Closed-walk bounds for the Γ-matrix Kitaev model on a bond-depleted simple cubic lattice, K = (1, 1, 1)

Spins 3/2, each with five anticommuting Hermitian matrices Γ that square to 1, sit on an infinite simple cubic lattice with 1/3 of its bonds removed. Its 3D cell has four sites (A1, A2, B1, B2), and A2(−1,0,1) is A2 shifted by (−1,0,1) cells. Each cell's eight bonds form three symmetry classes:
class 1, K₁ = 1: A1–A2, A1–A2(−1,0,1) (making chains)
class 2, K₂ = 1: B1–B2, B1–B2(−1,0,1) (making chains)
class 3, K₃ = 1: A1–B1, A1–B2(−1,1,0), A2–B1(0,0,−1), A2–B2(0,1,0) (making chains)
A site uses a different Γ for each of its bonds in H = Σ K ΓᵢΓⱼ. Bound the ground-state energy per site, e, without assuming a flux sector.

Bounds are rounded outwards (lower ones down, upper ones up), and any percentage after “over” down. Gaps come from the printed bounds.

Kitaev's mapping turns H into free Majorana fermions with conserved bond signs uᵢⱼ = −uⱼᵢ = ±1. For the best signs, e = −⟨|ε|⟩/2, averaged over the eigenvalues ε of Mᵢⱼ = iKuᵢⱼ. Row sums show |ε| ≤ 4. The moments μₙ = ⟨εⁿ⟩ count closed walks, and odd loops cancel against their reverses. Let w₁, w₂, w₃, w₄, w₅, w₆, w₇ be the mean product of iu around these loops, from −1 (π flux) to 1:
w₁: A1–A2–A1(1,0,−1)–B1(1,0,−1)–B2–B1, four hexagons a cell
w₂: A1–A2–B2(0,1,0)–A1(1,0,0)–A2(0,0,1)–B1, two hexagons a cell
w₃: A1–A2–B2(0,1,0)–A1(1,0,0)–A2(1,0,0)–B1(1,0,−1)–B2–B1, four octagons a cell
w₄: A1–A2–B1(0,0,−1)–B2(0,0,−1)–A1(1,−1,−1)–A2(0,−1,0)–B2–B1, four octagons a cell
w₅: A1–A2–A1(1,0,−1)–B1(1,0,−1)–A2(1,0,0)–A1(1,0,0)–A2(0,0,1)–B1, two octagons a cell
w₆: A1–A2–B2(0,1,0)–B1(0,1,0)–A1(0,1,0)–A2(0,1,0)–B1(0,1,−1)–B2(−1,1,0), two octagons a cell
w₇: A1–B1–B2–B1(1,0,−1)–A1(1,0,−1)–B2(0,1,−1)–B1(0,1,−1)–B2(−1,1,0), two octagons a cell
With ΣK² = 4 at A1 and 4 at B1,
  μ₂ = 4
  μ₄ = 28
  μ₆ = 232 + 12w₁ + 6w₂
  μ₈ = 2092 + 288w₁ + 144w₂ + 16w₃ + 16w₄ + 8w₅ + 8w₆ + 8w₇
  μ₁₀ = 19864 + 4860w₁ + 2430w₂ + 480w₃ + 480w₄ + 240w₅ + 240w₆ + 240w₇ + 410v
where −1 ≤ v ≤ 1 averages the 82 further loops a cell that 10 steps can trace.

Cauchy–Schwarz gives e ≥ −√μ₂/2 ≥ −1.0000. An even polynomial that touches t = |ε| from above at 3/2 and 3 uses more:
  8019 + 6075t² − 432t⁴ + 16t⁶ − 13122t = (2t − 3)²(t − 3)²(99 + 36t + 4t²) ≥ 0.
Averaging gives 13122⟨|ε|⟩ ≤ 23935 + 192w₁ + 96w₂, which is at most 24223, at w₁ = 1 and w₂ = 1. So e ≥ −24223/26244 > −0.9230.

For a trial sector, take u = 1 along each bond as listed, but −1 on A1–B2(−1,1,0) and A2(0,1,0)–B1(0,1,−1), repeated by (1,0,0), (0,2,0) and (0,0,1). Then w₁ = 1, w₂ = 1, w₃ = 1, w₄ = −1, w₅ = 1, w₆ = −1 and w₇ = 1, and this sector has μ₄ = 28 and μ₆ = 250. Hölder's inequality gives e ≤ −√(μ₂³/μ₄)/2 ≤ −0.7559, and polynomials under |ε| of degree 8, 12 and 32 give −0.8475, −0.8707 and −0.8920. An uncertified band sum is −0.8950.

Any even polynomial above |ε| on [0, 4] bounds e from below once every loop is given its worst flux. A linear program picks one of each degree, and Sturm's theorem checks it. An entry keeps the bound of an earlier polynomial, of the same or a lower degree, where that is higher. The last two columns describe the uncertified optimum, and like the gap they use the loop relations.
degree | loop types | e ≥ | with loop relations | relative gap to −0.8920 | touches at t | w₁, w₂, w₃, w₄
2 | 0 | −1.0000 | −1.0000 | 12% | 2.0 | –
4 | 0 | −0.9533 | −0.9533 | 6.9% | 1.7, 4.0 | –
6 | 2 | −0.9219 | −0.9219 | 3.4% | 1.4, 3.1 | 1, 1
8 | 7 | −0.9181 | −0.9150 | 2.6% | 1.2, 2.9, 4.0 | 1, 1, 1, −1
10 | 24 | −0.9160 | −0.9058 | 1.5% | 1.0, 2.3, 3.4 | 1, 1, 1, −1
12 | 89 | −0.9160 | −0.9036 | 1.3% | 0.9, 2.2, 3.3, 4.0 | 1, 1, 1, −1
Two loops of type 1 merge into one of type 5, whose sign is their product. That relation requires 2w₁ − w₅ ≤ 1. Without the relations, the optimum at degree 8 has w₁ = 1 and w₅ = −1, which makes the left side 3.

The best lower bound is the table's entry for degree 12 with loop relations, from a separate polynomial that isn't printed. So −0.9036 ≤ e ≤ −0.8920. At degree 12 with the loop relations, w₁ ≤ −0.37 would force e ≥ −0.8918, so over 31% of those hexagons have zero flux. The 0.0116 between the bounds is too wide for this energy argument to fix the sign of w₁, w₂ or w₃. Only w₁, w₂ and w₃ were tested in this way.